Bounds on the magnetization of the Hubbard model on the Lieb ladder at n = 1

Spin-½ electrons move on an infinite one-dimensional lattice with sites A, B, C, D and E in each cell. Each cell's bonds, with the far end's cell offset in brackets, are of two types:
  α: A–C, B–D, C–A(1), D–B(1)
  β: A–E, B–E
Coordination numbers are 3 for A and B, and 2 for C, D and E.

  H = −Σ_bonds t T_ij + Σ_sites (U/2) q_i²,

with T_ij = Σ_σ (c†_iσ c_jσ + h.c.) and q_i = n_i − 1. Here t = 1 and U = 2. There is n = 1 electron per site. Let m be twice the total Sᶻ per site, and e(m) the lowest energy per site at that m. How large can m be in a ground state, with and without a field term −b m?

Bounds are rounded outwards (lower ones down, upper ones up), and the lines' intercepts down; a tiny safety margin can shift even round values. Percentages come from the printed numbers, and the percentage of saturation is rounded up.

Lower bounds come from Anderson's argument. In a symmetry-averaged state equivalent terms have equal means, so one cell of H − 2bSᶻ has the same mean as any cluster operator h with the same total coefficient for each type of term. That mean is at least the lowest level of h over all particle numbers. The equivalent sites are A ~ B and C ~ D. The coefficients are optimized on the sites C0 A1 C1 E1, and then on A0 B0 C0 D0 E0 A1 B1 E1, in 5 s a point. Sites are named by position, so B1 is site B of cell 1. Upper bounds are from matrix-product states of bond dimension up to 56. The gap between the two is given relative to the energy 0.890 that the lowest trial state gains over uncorrelated sites, filled at random so as to minimize just the on-site terms. These have energy 0.

At m = 1/5, with sites numbered from 1 as listed, the coefficients on four sites, at b = 0, round to
  h = −4(T_12 + T_23)/2 − 2 T_24 + 2 q_2² + 2(q_1² + q_3²)/2 + q_4².
With 0, 1, 2, … electrons the lowest levels are about 5.00, 0.00, −3.91, −4.63, −5.271, −4.63, −3.91, 0.00, 5.00. The proved minimum gives e ≥ −5.2712/5 ≥ −1.055.

At m = 13/15, the coefficients on four sites, at b = 1.802, round to
  h = −4(T_12 + T_23)/2 − 2 T_24 + 2 q_2² + 2(q_1² + q_3²)/2 + q_4² − 7.208 Sᶻ_2 − 7.208(Sᶻ_1 + Sᶻ_3)/2 − 3.604 Sᶻ_4.
The levels are about 5.00, −2.94, −5.74, −8.54, −9.010, −8.54, −5.74, −2.94, 5.00. The proved minimum gives e ≥ [−9.0101 + 1.802 × 13/3]/5 ≥ −0.241.

The table's other lower bounds, including all those on 8 sites, come from separate certificates that are not shown. Unless stated otherwise, what follows uses the better lower bound in each row. Full polarization is m = 1. Each certificate holds at every m, as a line of slope b below e(m).
m | lower bound, 4 sites | lower bound, 8 sites | upper bound | gap | the better bound's line
0 | −1.055 | −1.080 | −0.881 | 20% | −1.055
1/5 | −1.055 | −1.067 | −0.890 | 19% | −1.055
2/5 | −1.049 | −0.908 | −0.777 | 15% | −1.311 + 1.006m
3/5 | −0.721 | −0.645 | −0.555 | 10% | −1.544 + 1.497m
4/5 | −0.361 | −0.337 | −0.299 | 4.3% | −1.685 + 1.684m
13/15 | −0.241 | −0.225 | −0.204 | 2.4% | −1.685 + 1.684m
The fully polarized state is a single product state, with e(1) = 0 exactly.

Without a field, no line may lie above a trial energy at the ground state's m. Here the state with m = 1/5 reaches −0.890, so m ≤ (−0.890 + 1.311)/1.006 ≤ 0.42. That is 42% of saturation at most. The lattice is bipartite and half filled, so Lieb's theorem gives finite periodic samples a ground state with m up to 1/5, from sublattices of 3 and 2 sites per cell. By convexity and spin reversal e(0) is the minimum, so full polarization costs at least 0.000 + 0.890 = 0.89 and at most 0.000 + 1.055 = 1.055 per site. To beat the state with m = 13/15, saturation needs b ≥ (0.000 + 0.204)/(2/15) ≥ 1.530.

In a field, m minimizes e − bm. A line a + sm and a trial value Φ of e − bm then require a + (s − b)m ≤ Φ.
  At b = 0.3 the state with m = 1/5 reaches −0.950, so m ≤ (−0.950 + 1.544)/(1.497 − 0.3) ≤ 0.50.
  At b = 0.7 the state with m = 2/5 reaches −1.057, so m ≤ (−1.057 + 1.544)/(1.497 − 0.7) ≤ 0.62.
  At b = 1 the state with m = 2/5 reaches −1.177, so m ≥ (−1.177 + 1.055)/(0 − 1) ≥ 0.12 and m ≤ (−1.177 + 1.544)/(1.497 − 1) ≤ 0.74.
  At b = 1.3 the state with m = 4/5 reaches −1.339, so m ≥ (−1.339 + 1.055)/(0 − 1.3) ≥ 0.21 and m ≤ (−1.339 + 1.685)/(1.684 − 1.3) ≤ 0.91.

Convexity also brackets the field that holds a given m between chords (lower limits under 0.01 are left out):
  m = 1/5: b ≤ (−0.555 + 1.055)/0.4 ≤ 1.25
  m = 2/5: b ≤ (−0.204 + 0.908)/(7/15) ≤ 1.51
  m = 3/5: b ≥ (−0.645 + 0.777)/0.2 ≥ 0.66 and b ≤ (0.000 + 0.645)/0.4 ≤ 1.62
  m = 4/5: b ≥ (−0.337 + 0.777)/0.4 ≥ 1.10 and b ≤ (0.000 + 0.337)/0.2 ≤ 1.69
  m = 13/15: b ≥ (−0.225 + 0.555)/(4/15) ≥ 1.23 and b ≤ (0.000 + 0.225)/(2/15) ≤ 1.69